A two-dimensional exciton near a dielectric interface

At the distance d = 1 begins a medium with 9 times the permittivity, so v = 1/r − 0.8/√(r² + 4). In excitonic units the relative motion in the continuum plane has H = −½∇² + V, with V = −v. Enclose E, the lowest level with angular momentum m = 0.

Bounds are rounded outwards (lower ones down, upper ones up), and coefficients so as to raise the parabola. Gaps and percentages come from the printed numbers.

Near 0, v ≈ 1/r − 0.4, and far out v ≈ 0.2/r + 1.6/r³. Since V ≥ −1/r, the Coulomb level with no nodes, n = 1/2, gives E ≥ −1²/(2·0.5²) = −2. V is concave in r², so it lies below the parabola −0.972 + 0.3421r² that touches at r = 1.1. Its frequency is ω = √0.6842, so E ≤ −0.972 + ω ≤ −0.144.

The positive function ψ = (r + 21)^(−15.12) exp(−1.28r) has
  Hψ/ψ = V − 0.8192 + 1/r − 19.7136/(r + 21) − 121.8672/(r + 21)².
Interval arithmetic shows that this exceeds −1.64 everywhere, so by Barta's theorem E does too.
Some values, each from the unrounded v:
r | r·v | V | parabola | Hψ/ψ
0.02 | 0.992 | −49.6 | −0.972 | −1.63
0.05 | 0.980 | −19.6 | −0.971 | −1.63
0.1 | 0.960 | −9.60 | −0.969 | −1.63
0.3 | 0.881 | −2.94 | −0.941 | −1.62
0.4 | 0.843 | −2.11 | −0.917 | −1.61
0.5 | 0.806 | −1.61 | −0.886 | −1.61
0.8 | 0.703 | −0.879 | −0.753 | −1.61
1 | 0.642 | −0.642 | −0.630 | −1.61
3 | 0.334 | −0.111 | 2.11 | −1.63

Temple's E ≥ ⟨H⟩ − variance/(ρ − ⟨H⟩) needs a floor ρ under all but one level of m = 0. Counting nodes in a staircase below V gives ρ = −0.04. The trial φ = exp(−2r) has Hφ = (−2)exp(−2r) + (V + 1/r)φ, so ⟨H⟩ ≈ 2.0000 − 3.6157 = −1.6157, the first term being kinetic, with variance 3.82e-4. Subtracting 3.82e-4/1.58 gives E ≥ −1.616.

Lehmann's and Ritz's bounds from (1 + (α − 2)r)exp(−αr), with a geometric sequence of α chosen afresh in each row. The moments (uncertified) are Ritz's, and the variance is that of the mixture with the highest Temple bound. Gaps are relative to the binding at the best upper bound.
functions | first α | ratio | ⟨r⟩ | ⟨v⟩ | variance | lower | upper | gap/binding | seconds, given the α
1 | 2 | – | 0.500 | 3.62 | 3.8e-4 | −1.61595 | −1.61570 | 1.5e-4 | 0.01
2 | 1.7 | 1.2 | 0.506 | 3.59 | 5.1e-6 | −1.6158706 | −1.6158673 | 2.0e-6 | 0.02
3 | 2 | 1.2 | 0.506 | 3.59 | 4.4e-6 | −1.6158691 | −1.6158678 | 8.0e-7 | 0.02

So −1.6158691 ≤ E ≤ −1.6158678. Half of the variance comes from r < 1.3 with one function, and from r < 2.1 with 3. Relative to the binding energy, the earlier lower bounds fall short of the best upper one by 24% (Coulomb) and 1.5% (Barta).

Some low levels:
m, level | parabola | lower | upper
0, 1 | −0.144 | −1.6159 | −1.6158
1, 1 | −0.00521 | −0.0190 | −0.0189
0, 2 | −0.00223 | −0.0327 | −0.0326
2, 1 | −0.00223 | −0.0034 | −0.0033
1, 2 | −0.001252 | −0.0047 | −0.0046
0, 3 | −0.000799 | −0.0062 | −0.0061
So 2p lies at least 0.0136 above 2s, with which 1/r makes it degenerate. The first two s levels' upper bounds give binding energies in the ratio 50, against 9 for 1/r.